Casimir inequalities for a spin-(½, 5/2, ½, ½) Heisenberg strip with four sites, one triangle and one hexagon per cell

Each cell n ∈ ℤ has spins aₙ, bₙ, cₙ and dₙ of lengths ½, 5/2, ½ and ½ (ħ = 1), and

H = Σₙ [aₙ·bₙ + bₙ·aₙ₊₁ + aₙ·dₙ + cₙ·aₙ₊₁ + bₙ·bₙ₊₁ + dₙ·cₙ₊₁].

Bound the ground-state energy per cell, e, in exact rationals by adding angular momenta.

Bounds are rounded outwards (lower ones down, upper ones up), but a fraction's decimal after ≈ is rounded to the nearest. The gap and percentages come from the printed bounds, and the one after “at most” is rounded up.

Averaged over n, let x = ⟨aₙ·bₙ + bₙ·aₙ₊₁⟩/2, y = ⟨aₙ·dₙ + cₙ·aₙ₊₁⟩/2, z = ⟨bₙ·bₙ₊₁⟩ and u = ⟨dₙ·cₙ₊₁⟩, so that e = 2x + 2y + z + u. A block here is two groups of spins, with one coupling inside each and one between them. The pairs in a group of total length A add up to [A(A + 1) − Σs(s + 1)]/2, and groups of lengths A ≥ B have a scalar product in [−B(A + 1), AB]. A block's lowest level, averaged over its images under the lattice's symmetries, is a linear inequality on the means, and a linear program combines these.

Single bonds give x ≥ −7/4, y ≥ −3/4, z ≥ −35/4 and u ≥ −3/4, so e ≥ −7/2 − 3/2 − 35/4 − 3/4 = −29/2 = −14.5.

Blocks of three spins:
- With b₁ + b₂ of length 0, 1, 2, 3, 4 or 5, 4 a₂·(b₁ + b₂) + b₁·b₂ is at least −35/4, −47/4, −47/4, −43/4, −35/4 or −23/4, so 8x + z ≥ −47/4 (the last optimum had −91/4).
- a₂·(c₁ + d₂) ≥ −½×(1 + 1), so y ≥ −1/2 (was −3/4).
- c₂·(d₁ + a₃) ≥ −½×(1 + 1), so y + u ≥ −1 (was −3/2).
- b₂·(b₁ + b₃) ≥ −5/2×(5 + 1), so z ≥ −15/2 (was −35/4).
Then e = (1/4)(8x + z) + y + (y + u) + (3/4)z ≥ −47/16 − 1/2 − 1 − 45/8 = −161/16 = −10.0625. An optimal point is x = −17/32, y = −1/2, z = −15/2, u = −1/2. Such blocks of four, five or six gain nothing in x, y, z and u alone.

Bring in the uncoupled p = ⟨aₙ·aₙ₊₁⟩, q = ⟨aₙ·bₙ₊₁ + bₙ·aₙ₊₂⟩/2 and r = ⟨bₙ·bₙ₊₂⟩, which must cancel in the end:
- With b₁ + a₂ + a₃ + b₃ of length 0, 1, 2, 3, 4, 5 or 6, 2 b₂·(b₁ + a₂ + a₃ + b₃) + b₁·a₂ + b₁·a₃ + b₁·b₃ + a₂·a₃ + a₂·b₃ + a₃·b₃ is at least −19/2, −31/2, −41/2, −47/2, −49/2, −49/2 or −47/2, so 6x + 4z + p + 2q + r ≥ −49/2.
- With b₁ + a₂ and a₃ + b₃ of lengths (2, 2), (2, 3), (3, 2) or (3, 3), −3 (b₁ + a₂)·(a₃ + b₃) + 2 b₁·a₂ + 3 a₃·b₃ is at least −12 − 7/2 − 21/4 = −83/4, −18 − 7/2 + 15/4 = −71/4, −18 + 5/2 − 21/4 = −83/4 or −27 + 5/2 + 15/4 = −83/4, so 5x − 3p − 6q − 3r ≥ −83/4.
Then e = (1/73)(8x + z) + (18/73)(6x + 4z + p + 2q + r) + (6/73)(5x − 3p − 6q − 3r) + y + (y + u) ≥ −47/292 − 441/73 − 249/146 − 1/2 − 1 = −2747/292 ≈ −9.4075. An optimal point is x = −187/292, y = −1/2, z = −1935/292, u = −1/2, p = 1/4, q = 269/292, r = 1097/292.

All two-group blocks of up to six among nine consecutive spins (ordered a₁, b₁, c₁, d₁, a₂, …), with 21 unknowns, give e ≥ −9.3692 from 7 inequalities, a separate certificate that is not printed. The uncoupled p, q and r were picked with hindsight, by trying subsets of the means in this program's certificate.

From above, take products of blocks in which two groups at full length are coupled to their least total spin. The projection theorem gives the moments, and a bond between blocks has their product. Periods of 1 and 2 cells were searched.
- Single spins, repeated every two cells: point a₁, a₂, b₂, c₂, d₂ up and b₁, c₁, d₁ down. Then x = (−2×5/4 + 2×5/4)/4 = 0, y = (−2×1/4 + 2×1/4)/4 = 0, z = −25/4 and u = −1/4, so e ≤ −13/2 = −6.5.
- Pairs, repeated every two cells: couple b₁ with a₁ to total spin 2, pointing up, so that ⟨a₁·b₁⟩ = −7/4, ⟨bᶻ₁⟩ = 7/3 and ⟨aᶻ₁⟩ = −1/3; likewise b₂ with a₂, pointing down; couple d₁ with c₂ to a singlet, so that ⟨d₁·c₂⟩ = −3/4; likewise d₂ with c₃. Then x = (−2×7/4 + 2×7/9)/4 = −35/72, y = 0, z = −49/9 and u = −3/4, so e ≤ −43/6 ≈ −7.1667.
- Up to five spins: nothing lower was found.

Numerically, locally translation-invariant density matrices on 9 spins certify e ≥ −10.25001 (1 s for the best cluster tried), and a matrix-product state of bond dimension 32 certifies e ≤ −8.609 (4 s). The gap between the rational bounds −9.3692 (from all two-group blocks) and −43/6 is 2.20, about 26% of |e| ≈ 8.609. By the numerical bounds, the rational lower bound's own error is at most 35% of that gap.

The matrix-product state has x = −0.1820, y = −0.3999, z = −6.9856, u = −0.4600, p = 0.0040, q = 0.1427 and r = 5.3257 (uncertified). Its excess over −2747/292, which includes its own error, is the sum of each inequality's slack times its multiplier:

inequality | slack | multiplier | product
8x + z ≥ −47/4 | 3.3084 | 1/73 | 0.0453
6x + 4z + p + 2q + r ≥ −49/2 | 1.0807 | 18/73 | 0.2665
5x − 3p − 6q − 3r ≥ −83/4 | 2.9947 | 6/73 | 0.2461
y ≥ −1/2 | 0.1001 | 1 | 0.1001
y + u ≥ −1 | 0.1401 | 1 | 0.1401

These products, from the rounded means, add up to 0.7981.

With coupling J on the u bonds, e = 2x + 2y + z + Ju. Leaving out the uncoupled pairs, the inequalities above give:

J | optimal x, y, z, u | e ≥
0 to 2 | −17/32, −1/2, −15/2, −1/2 | −153/16 − (1/2)J
2 to 4 | −17/32, −1/4, −15/2, −3/4 | −145/16 − (3/4)J